Bounds on LiHe₂H⁶⁺ (line with spacings R, 2R/3 and R, R = 1.25 bohr) carried over from other molecules

Two electrons move in the continuum around fixed nuclei: Li, He(1), He(2) and H lie on a line in that order, with spacings R, 2R/3 and R, where R = 1.25. In atomic units Ĥ = h₁ + h₂ + 1/r₁₂, with h = −∇²/2 − 3/r_Li − 2/r_He(1) − 2/r_He(2) − 1/r_H. Energies omit the nuclear repulsion, 4/0.8333 + 2/1.25 + 6/1.25 + 2/2.0833 + 6/2.0833 + 3/3.3333 ≈ 15.940. The point group is C∞v, of whose rotations about the z axis only multiples of 45° are used to sort the states. How well do certified results for other charges and sizes bound the energy E of its lowest singlet and triplet, with no new integral?

Bounds are rounded outwards (lower ones down, upper ones up), with L/κ and its weighted sum rounded down and the cost of missing charge up. Percentages come from the printed numbers.

Let another molecule have the certified lower bound L, and fit on some of these centres when enlarged κ times. Scaling gives κT − ΣZ/r + 1/r₁₂ ≥ L/κ with its charges Z, where T is the kinetic energy. From a library of solved molecules of comparable charge and size, a linear program picks some, with weights w that use no more repulsion than Ĥ has (Σw ≤ 1), and leave a share t = 1 − Σwκ ≥ 0 of T. If charges totalling z are missing once w is rounded down, they and tT are bounded like a hydrogenic atom, which costs z²/t for singlets and 5z²/(8t) for triplets. Then E is at least Σ wL/κ less that cost. Each row names a molecule, its charges and the centres that it is put on, and κ is the first two centres' distance here over that in the molecule (rounded up if irrational).

singlets of diatomics | L | κ | Z at Li | Z at He(1) | Z at He(2) | Z at H | L/κ | w
Li₂⁴⁺ (3, 3) on Li, He(2) | −10.670 | 2.083333/3 ≈ 25/36 | 3 | 0 | 3 | 0 | −15.365 | 4/15
Li₂⁴⁺ (3, 3) on He(1), H | −10.670 | 2.083333/3 ≈ 25/36 | 0 | 3 | 0 | 3 | −15.365 | 1/3
B₂⁸⁺ (5, 5) on Li, He(1) | −34.558 | 1.25/1 = 1.25 | 5 | 5 | 0 | 0 | −27.647 | 0.2
C₂¹⁰⁺ (6, 6) on Li, He(2) | −44.857 | 2.083333/1.25 ≈ 5/3 | 6 | 0 | 6 | 0 | −26.915 | 0.2
weighted sum |  | 1 | 3 | 2 | 2 | 1 | −20.1314 | 1

No charge is missing, so E ≥ −20.1314.

singlets of up to three centres | L | κ | Z at Li | Z at He(1) | Z at He(2) | Z at H | L/κ | w
LiHe₂⁵⁺ (2, 2, 3) on He(2), He(1), Li | −12.307 | 0.833333/1 ≈ 5/6 | 3 | 2 | 2 | 0 | −14.769 | 0.503
Li₂He⁶⁺ (2, 3, 3) on He(2), He(1), Li | −15.638 | 0.833333/1 ≈ 5/6 | 3 | 3 | 2 | 0 | −18.766 | 0.051
Li₂He⁶⁺ (3, 2, 3) on He(1), He(2), H | −14.731 | 0.833333/1 ≈ 5/6 | 0 | 3 | 2 | 3 | −17.678 | 0.111
Li₂He⁶⁺ (3, 2, 3) on He(2), He(1), Li | −14.731 | 0.833333/1 ≈ 5/6 | 3 | 2 | 3 | 0 | −17.678 | 0.162
Li₃⁷⁺ (3, 3, 3) on He(2), He(1), Li | −20.675 | 0.833333/0.8 ≈ 25/24 | 3 | 3 | 3 | 0 | −19.848 | 0.059
C₂¹⁰⁺ (6, 6) on Li, H | −43.354 | 3.333333/1.5 ≈ 20/9 | 6 | 0 | 0 | 6 | −19.510 | 0.111
weighted sum |  | 4787/4800 | 2.991 | 1.993 | 1.993 | 0.999 | −16.5487 | 0.997

With z = 0.009 + 0.007 + 0.007 + 0.001 and t = 13/4800, E ≥ −16.5487 − 0.2127 = −16.7614.

singlets of up to four centres | L | κ | Z at Li | Z at He(1) | Z at He(2) | Z at H | L/κ | w
LiHe₂⁵⁺ (2, 2, 3) on He(2), He(1), Li | −12.307 | 0.833333/1 ≈ 5/6 | 3 | 2 | 2 | 0 | −14.769 | 0.6
LiHe₃⁷⁺ (3, 2, 2, 2) on Li, He(1), He(2), H | −17.500 | 1.25/1 = 1.25 | 3 | 2 | 2 | 2 | −14.000 | 0.2
Li₂He₂⁸⁺ (3, 2, 2, 3) on Li, He(1), He(2), H | −19.057 | 1.25/1 = 1.25 | 3 | 2 | 2 | 3 | −15.246 | 0.2
weighted sum |  | 1 | 3 | 2 | 2 | 1 | −14.7106 | 1

No charge is missing, so E ≥ −14.7106. From above, the library's best singlet trial function for this shape, that of LiHeH₂⁵⁺ (3, 2, 1, 1) on Li, He(1), He(2), H, with κ = 1, has T ≤ 6.533, 1/r₁₂ ≤ 1.190 and Σ1/r ≥ 4.393 at Li, 2.547 at He(1), 1.378 at He(2) and 0.717 at H, so E ≤ 6.533 + (1.190 − 3·4.393 − 2·2.547 − 2·1.378 − 0.717) ≤ −14.023.

triplets of diatomics | L | κ | Z at Li | Z at He(1) | Z at He(2) | Z at H | L/κ | w
Li₂⁴⁺ (3, 3) on Li, He(2) | −10.670 | 2.083333/3 ≈ 25/36 | 3 | 0 | 3 | 0 | −15.365 | 0.254
BeLi⁵⁺ (4, 3) on Li, He(2) | −14.909 | 2.083333/2.5 ≈ 5/6 | 4 | 0 | 3 | 0 | −17.891 | 0.121
BeLi⁵⁺ (4, 3) on He(1), H | −14.909 | 2.083333/2.5 ≈ 5/6 | 0 | 4 | 0 | 3 | −17.891 | 0.303
B₂⁸⁺ (5, 5) on Li, He(1) | −34.001 | 1.25/1 = 1.25 | 5 | 5 | 0 | 0 | −27.201 | 0.157
B₂⁸⁺ (5, 5) on Li, H | −29.508 | 3.333333/2 ≈ 5/3 | 5 | 0 | 0 | 5 | −17.705 | 0.018
C₂¹⁰⁺ (6, 6) on Li, He(2) | −44.837 | 2.083333/1.25 ≈ 5/3 | 6 | 0 | 6 | 0 | −26.903 | 0.145
weighted sum |  | 7183/7200 | 2.991 | 1.997 | 1.995 | 0.999 | −19.9787 | 0.998

With z = 0.009 + 0.003 + 0.005 + 0.001 and t = 17/7200, E ≥ −19.9787 − 0.0858 = −20.0645.

triplets of up to three centres | L | κ | Z at Li | Z at He(1) | Z at He(2) | Z at H | L/κ | w
He₃⁴⁺ (2, 2, 2) on He(2), He(1), Li | −8.184 | 0.833333/1.25 ≈ 2/3 | 2 | 2 | 2 | 0 | −12.276 | 0.346
Li₂He⁶⁺ (2, 3, 3) on He(2), He(1), Li | −15.203 | 0.833333/1 ≈ 5/6 | 3 | 3 | 2 | 0 | −18.244 | 0.064
Li₂He⁶⁺ (3, 2, 3) on He(1), He(2), H | −14.622 | 0.833333/1 ≈ 5/6 | 0 | 3 | 2 | 3 | −17.547 | 0.012
Li₂He⁶⁺ (3, 2, 3) on He(2), He(1), Li | −14.622 | 0.833333/1 ≈ 5/6 | 3 | 2 | 3 | 0 | −17.547 | 0.076
Li₃⁷⁺ (3, 3, 3) on He(2), He(1), Li | −19.172 | 0.833333/0.8 ≈ 25/24 | 3 | 3 | 3 | 0 | −18.406 | 0.307
B₂⁸⁺ (5, 5) on Li, H | −29.508 | 3.333333/2 ≈ 5/3 | 5 | 0 | 0 | 5 | −17.705 | 0.192
weighted sum |  | 0.997125 | 2.993 | 1.993 | 1.993 | 0.996 | −16.0093 | 0.997

With z = 0.007 + 0.007 + 0.007 + 0.004 and t = 0.002875, E ≥ −16.0093 − 0.1359 = −16.1452.

triplets of up to four centres | L | κ | Z at Li | Z at He(1) | Z at He(2) | Z at H | L/κ | w
LiHe₂⁵⁺ (2, 2, 3) on He(2), He(1), Li | −12.110 | 0.833333/1 ≈ 5/6 | 3 | 2 | 2 | 0 | −14.532 | 3/7
LiHeH₂⁵⁺ (3, 1, 2, 1) on Li, He(1), He(2), H | −11.536 | 1.25/1.25 = 1 | 3 | 1 | 2 | 1 | −11.536 | 2/7
Li₂He₂⁸⁺ (3, 3, 2, 2) on Li, He(1), He(2), H | −20.291 | 1.25/1 = 1.25 | 3 | 3 | 2 | 2 | −16.233 | 1/7
Li₃He⁹⁺ (3, 3, 2, 3) on Li, He(1), He(2), H | −21.789 | 1.25/1 = 1.25 | 3 | 3 | 2 | 3 | −17.432 | 1/7
weighted sum |  | 1 | 3 | 2 | 2 | 1 | −14.3333 | 1

No charge is missing, so E ≥ −14.3333. From above, the library's best triplet trial function for this shape, that of LiHeH₂⁵⁺ (3, 2, 1, 1) on Li, He(1), He(2), H, with κ = 1, has T ≤ 7.354, 1/r₁₂ ≤ 0.706 and Σ1/r ≥ 3.773 at Li, 2.986 at He(1), 1.841 at He(2) and 0.836 at H, so E ≤ 7.354 + (0.706 − 3·3.773 − 2·2.986 − 2·1.841 − 0.836) ≤ −13.749.

Solving this system directly shows the losses. In brackets is each bound's distance from the direct upper bound, relative to the ionization energy (the ion's ground energy, from a separate trial function, less this level's upper bound: −7.693 + 14.336 = 6.643 for ¹Σ⁺, −7.693 + 13.990 = 6.297 for ³Σ⁺):

spin | direct enclosure | direct, without electron repulsion | carried lower bounds | carried upper bound
singlet | [−14.336397, −14.336009] | −15.394 (16%) | −20.1314 (87%), −16.7614 (37%), −14.7106 (5.6%) | −14.023 (4.7%)
triplet | [−13.991089, −13.990981] | −14.652 (10%) | −20.0645 (96%), −16.1452 (34%), −14.3333 (5.4%) | −13.749 (3.8%)